Weighted clusters for a Kitaev–Heisenberg-type model on the honeycomb lattice, K = (−1, −1, −1, −1), J = 1

Spins 1/2 with Pauli matrices σ = (X, Y, Z) sit on the infinite honeycomb lattice. Its 2D cell has six sites (A1, A2, B1, B2, C1, C2), and A2(1,0) is A2 shifted by (1,0) cells. Each cell's nine bonds form four symmetry classes:
class 1, K₁ = −1: x-bond A1–A2(1,0); y-bond A1–A2 (making chains)
class 2, K₂ = −1: x-bonds B1–C1(1,0), B2–C2(−1,0); y-bonds B1–C1, B2–C2 (making chains)
class 3, K₃ = −1: z-bonds A1–B1, A2–B2(0,1) (making dimers)
class 4, K₄ = −1: z-bond C1–C2 (making dimers)
H = Σ K σᵞᵢσᵞⱼ + J Σ σᵢ·σⱼ counts each bond once, with J = 1. Here γ is the bond's own axis. Bound the ground-state energy per site, e.

Bounds are rounded outwards (lower ones down, upper ones up), and a tiny safety margin can shift even round values. Unless stated otherwise, gaps and percentages come from the printed numbers.

Let k₁, k₂, k₃, k₄ be the means of ⟨σᵞσᵞ⟩ over each class and c₁, c₂, c₃, c₄ those of ⟨σ·σ⟩ over each class. Then e = −(1/3)k₁ − (2/3)k₂ − (1/3)k₃ − (1/6)k₄ + (1/3)c₁ + (2/3)c₂ + (1/3)c₃ + (1/6)c₄. A symmetry that permutes the bonds' axes permutes X, Y and Z with them, by a rotation that includes time reversal if the permutation is odd. One bond is diagonal in Bell states, with levels −2, 2, 0, 0. Term by term, e ≥ −(3/2) × 2 = −3.0000.

Any state bounds e from above. These repeat a unit along the given cell vectors, perhaps with commuting or disjoint gates on top, so that interval arithmetic can evaluate them on the infinite lattice.
optimized unit | repeated by | e ≤
six unentangled spins | (1,0) (0,1) | −1 + 10⁻⁶
six spins with 9 commuting gates exp(−iθSᶻSᶻ), one a bond, in local axes | (1,0) (0,1) | −1.3915
one 14-site and one 10-site cluster | (4,0) (1,−1) | −1.3620
one 12-site cluster joined by three 4-site gates | (2,0) (1,−1) | −1.4455

For Anderson's cluster bound, spread one cell's total couplings, −2 for k₁, −4 for k₂, −2 for k₃, −1 for k₄, 2 for c₁, 4 for c₂, 2 for c₃ and 1 for c₄, over the matching terms in a cluster, to make an operator W. Averaged over its symmetry copies, ⟨W⟩ = 6e in the ground state, so e ≥ λ/6 for its lowest eigenvalue λ. The weights can be tuned, and other terms added with weights that cancel over equivalent places, since neither changes that average. These are four of 28 clusters tried with tuned weights, each the best trade-off of bound and simplicity in its size range, except IV, picked as a weaker contrast:
I, A1 with two of its three neighbours and four further sites: A1, A2, A2(1,0), B2(0,1), B2(1,1), C2(0,1), C1(0,1)
II, a class-2 bond with its four neighbours and three further sites: B1, C1(1,0), C2(1,0), A1, B1(1,0), C1, A1(1,0), A2(1,0), A2
III, B1 with its three neighbours and seven further sites: B1, A1, C1, C1(1,0), C2, C2(1,0), B2(1,0), A2, A2(1,0), B1(1,0), B1(−1,0)
IV, a hexagon with three of its six neighbours and two further sites: A1, A2, A1(−1,0), B1(−1,0), C1, B1, B2(0,1), C1(1,0), C1(−1,0), C2(1,0), C2(−1,0)

The table has certified lower bounds on e, with the number of free weights in brackets. The gap is from a row's best bound to the best trial state's energy, relative to that energy's magnitude, 1.4455.
cluster | sites | bonds by class | equal weights | tuned weights | added pair terms | added four-site terms | gap | seconds
I | 7 | 2+2+2+1 | −1.7475 | none free | −1.7367 (1) | none free | 20% | 0.1
II | 9 | 3+3+2+1 | −1.7212 | −1.6231 (10) | −1.5827 (57) | not run | 9.5% | 3
III | 11 | 2+6+1+2 | −1.6964 | −1.5871 (4) | −1.5621 (23) | not run | 8.1% | 4
IV | 11 | 2+4+3+2 | −1.6865 | −1.6821 (4) | −1.6523 (18) | not run | 14% | 3
On III, tuned weights close 44% of the gap from −1.6964 and added pair terms 10%. The 9 sites of II beat the 11 of IV by 0.0696.

Number the sites of III from 1 to 11. Each row's terms share its weight evenly.
for | terms | equal weight | mean in a ground state of that W | tuned weight
k₁ | 2–8, 2–9 | −2 | −0.249 | −2
k₂ | 1–3, 1–4 | −4/3 | −0.173 | −3.3
k₂ | 3–11, 4–10 | −4/3 | −0.715 | −0.6
k₂ | 5–7, 6–7 | −4/3 | −0.562 | −0.1
k₃ | 1–2 | −2 | −0.772 | −2
k₄ | 3–5, 4–6 | −1 | −0.447 | −1
c₁ | 2–8, 2–9 | 2 | −1.154 | 2
c₂ | 1–3, 1–4 | 4/3 | −0.768 | 3.1
c₂ | 3–11, 4–10 | 4/3 | −2.308 | 0.8
c₂ | 5–7, 6–7 | 4/3 | −1.861 | 0.1
c₃ | 1–2 | 2 | −2.239 | 2
c₄ | 3–5, 4–6 | 1 | −1.231 | 1
Equal weights let c₂ be −2.308 on 3–11 but −0.768 on the equivalent 1–3. Tuning gives these two terms the weights 0.40 and 1.6, and both means become −1.428 in a mixture of the tuned W's lowest states. With these rounded weights, interval Cholesky factorization proves W ≥ −9.5272, so e ≥ −1.5879. The table's −1.5871 comes from a separate certificate, with the weights tuned to seven decimals.

That optimum still tells apart operators that the lattice makes equivalent. Added terms equalize the sets (a), (b) and (c) in turn, each the best of up to four tried, using five of the 19 further free weights.
set | added terms | mean just before its turn | weight
(a) | Z₁Z₈, Z₁Z₉ | 0.381 | −0.21
(a) | Z₈Z₁₁, Z₉Z₁₀ | 0.674 | 0.21
(b) | X₁X₅, Y₁Y₆ | 0.268 | −0.11
(b) | X₄X₇, Y₃Y₇ | 0.275 | −0.34
(b) | X₆X₁₀, Y₅Y₁₁ | 0.508 | 0.45
(c) | Z₁Z₅, Z₁Z₆ | 0.258 | −0.32
(c) | Z₃Z₇, Z₄Z₇ | 0.306 | 0.03
(c) | Z₆Z₁₀, Z₅Z₁₁ | 0.394 | 0.29
The twelve earlier weights are now −2, −2.35, −1.23, −0.42, −2, −1, 2, 2.71, 1.09, 0.2, 2, 1. With this rounding, W ≥ −9.4354, so e ≥ −1.5726, a gain of 0.0153. With unrounded weights, the three steps bring 28%, 47% and 25% of the gain. The table's −1.5621 comes from a separate certificate, with all 23 free weights tuned to seven decimals.

The best lower bound is the table's entry for III with added pair terms, whose certificate isn't printed. So −1.5621 ≤ e ≤ −1.4455, which is 0.4455 to 0.5621 below the unentangled state's −1. Diagonalizing 12 sites with periods (2,0) (1,−1) gives an uncertified −1.5575.
uncertified mean | optimum of cluster III | best trial state | difference × coefficient in e
k₁ | −0.4805 | −0.3231 | −0.0525
k₂ | −0.4580 | −0.3246 | −0.0889
k₃ | −0.4638 | −0.7122 | 0.0828
k₄ | −0.4336 | −0.7150 | 0.0469
c₁ | −1.5887 | −1.3323 | 0.0855
c₂ | −1.4898 | −1.3296 | 0.1068
c₃ | −1.4915 | −1.5851 | −0.0312
c₄ | −1.4065 | −1.6043 | −0.0330
The last column adds up to 0.1164, which differs from cluster III's gap of 0.1166 owing to rounding.

Retuning cluster III, without added terms, at other values of J gives these bounds, beside some of its uncertified means:
J | e ≥ | c₁ | c₂ | c₃ | c₄
0.25 | −0.7182 | 0.36 | 0.23 | −0.15 | −0.20
0.5 | −0.7501 | −0.33 | −0.33 | −0.35 | −0.35
0.75 | −1.0358 | −1.31 | −1.20 | −1.62 | −1.72
1.25 | −2.1593 | −1.57 | −1.48 | −1.58 | −1.61
1.5 | −2.7364 | −1.59 | −1.50 | −1.57 | −1.58
2 | −3.8959 | −1.61 | −1.51 | −1.56 | −1.55
Used as a trial state at another J, the original ground state has energy e + ((1/3)c₁ + (2/3)c₂ + (1/3)c₃ + (1/6)c₄)(J − 1), which can't be below that row's bound. Since e ≤ −1.4455, J = 2 gives (1/3)c₁ + (2/3)c₂ + (1/3)c₃ + (1/6)c₄ ≥ (−3.8959 + 1.4455)/1 ≥ −2.451 and J = 0.75 gives (1/3)c₁ + (2/3)c₂ + (1/3)c₃ + (1/6)c₄ ≤ (−1.0358 + 1.4455)/(−0.25) ≤ −1.638.